The lowest [3,1]Pᵉ level of four electrons on a many-valley donor of charge 6, by projecting the repulsion

In an isotropic effective-mass model, four electrons with spin and valley labels are bound to a fixed charge Z = 6. In the continuum and in effective hartree, H = Σᵢ(pᵢ²/2 − 6/rᵢ) + Σᵢ<ⱼ 1/rᵢⱼ. The sector [3,1]Pᵉ has an orbital function of Young symmetry [3,1] (three electrons can share an orbital, but not four), L = 1 and even parity, with multiplets at E₁ ≤ E₂ ≤ …. Enclose E₁.

Bounds and ranges are rounded outwards (lower ends down, upper ends up), with the blocks' levels rounded down. The shares kept and each step's gap come from the printed numbers.

Without repulsion the orbitals lie at −18/n², and [3,1]Pᵉ begins with 1s²2p² at −45; 1s²2p3p (two levels) at −42.5. So E₁ ≥ −45. As Z → ∞ the lowest level becomes 1s²2p². The hydrogenic Slater integrals of 1s²2p², in units of Z, are F⁰ = 5/8 for 1s²; F⁰ = 59/243, G¹ = 112/2187 for 1s2p; F⁰ = 93/512, F² = 45/512 for 2p².

For a projector P on pair functions, Cauchy–Schwarz gives 1/r₁₂ ≥ P(P r₁₂ P)⁻¹P (Bazley). With a single function this replaces ⟨1/r₁₂⟩ by 1/⟨r₁₂⟩. At Z = 6 the six pairs of 1s²2p² [3,1]Pᵉ are:
pair | number | ⟨1/r₁₂⟩ | ⟨r₁₂⟩ | share kept
1s² [2]S | 1 | F⁰ = 3.750 | 0.3646 | 73%
1s2p [1,1]P° | 1 | F⁰ − G¹/3 = 1.354 | 0.8969 | 82%
1s2p [2]P° | 3 | F⁰ + G¹/3 = 1.559 | 0.8514 | 75%
2p² [1,1]Pᵉ | 1 | F⁰ − F²/5 = 0.9844 | 1.203 | 84%
Summed over pairs, that keeps 8.21 of a repulsion of 10.8.

Let P cover all pairs from 1s, 2p, so that an electron outside this set feels no repulsion. Lower all omitted orbitals of each l to the first of them, written for instance ≥3p (Fox). This comparison Hamiltonian splits into blocks. The inner block, with all four in the set, has two states, starting at −36.778. The others have infinitely degenerate levels. Here are the lowest few, one for each symmetry of the core, which is named by its largest component:
1s²2p [2,1]P° + ≥3p: −35.488 − 18/9 ≥ −37.488
1s²2p [3]P° + ≥3p: −35.399 − 18/9 ≥ −37.399
1s² [2]S + ≥3p, ≥3p: −33.248 − 18/9 − 18/9 ≥ −37.248
The first undercuts −36.778, so E₁ ≥ −37.488.

Next we add hydrogenic shells or compact orbitals r^(l+j) exp(−12r), j = 0, 1, …, whose one-electron levels are also replaced by lower bounds. Compact (1,1) means one s and one p in all. At each step E₁ lies above the lesser of the two block columns, and below full CI in the same orbitals, all verified in interval arithmetic. Gaps are relative to 9.217, the best CI energy's rise above −45, and times leave out the integrals and the other moves.
step | added | states | inner block's lowest level | lowest other block | CI | gap | seconds | other moves tried, and their gaps
1 | 1s, 2p | 2 | −36.778 | [2,1]P° + ≥3p at −37.488 | −34.235 | 35% | 0.1 | –
2 | 3p, 3d | 55 | −36.879 | [2,1]P° + ≥4p at −36.585 | −35.547 | 14% | 0.09 | compact (1,1): 28%
3 | compact (1,1) | 202 | −36.311 | [2,1]P° + ≥4p at −36.023 | −35.622 | 7.5% | 0.1 | 4p: 14%
4 | compact (2,2,1) | 1019 | −36.077 | [2,1]P° + ≥4p at −35.816 | −35.708 | 4.0% | 0.3 | 4p: 7.2%
5 | compact (3,3,2,1) | 4649 | −35.969 | [2,1]P° + ≥4p at −35.734 | −35.748 | 2.4% | 1.2 | 4p: 3.8%; 4d: 3.9%
6 | compact (5,4,3,2) | 15779 | −35.912 | [2,1]P° + ≥4p at −35.694 | −35.768 | 1.6% | 3.2 | 4p: 2.2%; 4d: 2.3%
7 | compact (7,6,5,4,3) | 130876 | −35.856 | [2,1]P° + ≥4p at −35.657 | −35.783 | 0.79% | 34 | 4p: 1.4%; 4d: 1.5%
Step 2 moves the limiting block's ≥3p to ≥4p, worth 18(1/9 − 1/16) = 0.875, and the bound, now set by the inner block, gains 0.609. Thus −35.856 ≤ E₁ ≤ −35.783, from step 7.

These diagnostics are uncertified, and use unrounded values. The last CI state's repulsion of 7.64 comes mainly from the pair symmetries below. The fourth column is the share that the projection misses in each step's own CI state. The last is how far the lowest inner level, whichever state that then is, falls if this symmetry's repulsion is dropped.
symmetry | pairs | repulsion | missed at steps 1–7 | fall
[2]S | 1.00 | 3.44 | 27%, 26%, 6.4%, 3.0%, 2.1%, 1.7%, 1.2% | 3.55
[2]P° | 2.99 | 2.70 | 25%, 6.6%, 4.3%, 2.3%, 1.3%, 0.84%, 0.38% | 3.48
[1,1]P° | 1.00 | 0.927 | 18%, 5.6%, 3.7%, 1.9%, 0.92%, 0.43%, 0.12% | 1.30
[1,1]Pᵉ | 1.00 | 0.569 | 16%, 2.6%, 2.6%, 2.5%, 2.2%, 1.9%, 1.0% | 0.616
[2]D | 0.01 | 0.00573 | 24%, 16%, 15%, 13%, 9.5%, 6.8%, 2.9% | 0.0162
In all 0.057 is missed, 69% of it in [2]S pairs, against a last gap of 0.073. Traces aside, the CI state (in brackets, the inner block's) has 1.999 (1.999) s, 1.997 (1.998) p and 0.004 (0.003) d electrons, and in unscreened orbitals it includes 51% (54%) 1s²2p², 41% (38%) 1s²2p3p and 5.6% (4.6%) 1s²3p².

A core with L = 0 and even parity can't couple with a free electron to Pᵉ. The [3,1]Pᵉ continuum starts at the lowest [2,1]P° level of three electrons, which a separate calculation puts in [−34.483, −34.482]. So E₁ is bound by 1.300 to 1.374. With the inner block's next level in place of its lowest, the lower bound on E₂ first clears −35.783 at step 5, with −35.734, and reaches −35.657 at step 7, which proves E₂ − E₁ ≥ 0.126.

Beyond first order, Δ = E₁ + (5/4)Z² − 1.79440Z lies in [−1.623, −1.549]. Projection and CI at other charges give:
Z = 4 (1s, 2p–6p, 3d–4d, 4f + 14 compact): E₁ in [−14.414, −14.365], Δ in [−1.592, −1.542]
Z = 10 (1s, 2p–3p + 25 compact): E₁ in [−108.782, −108.582], Δ in [−1.726, −1.526]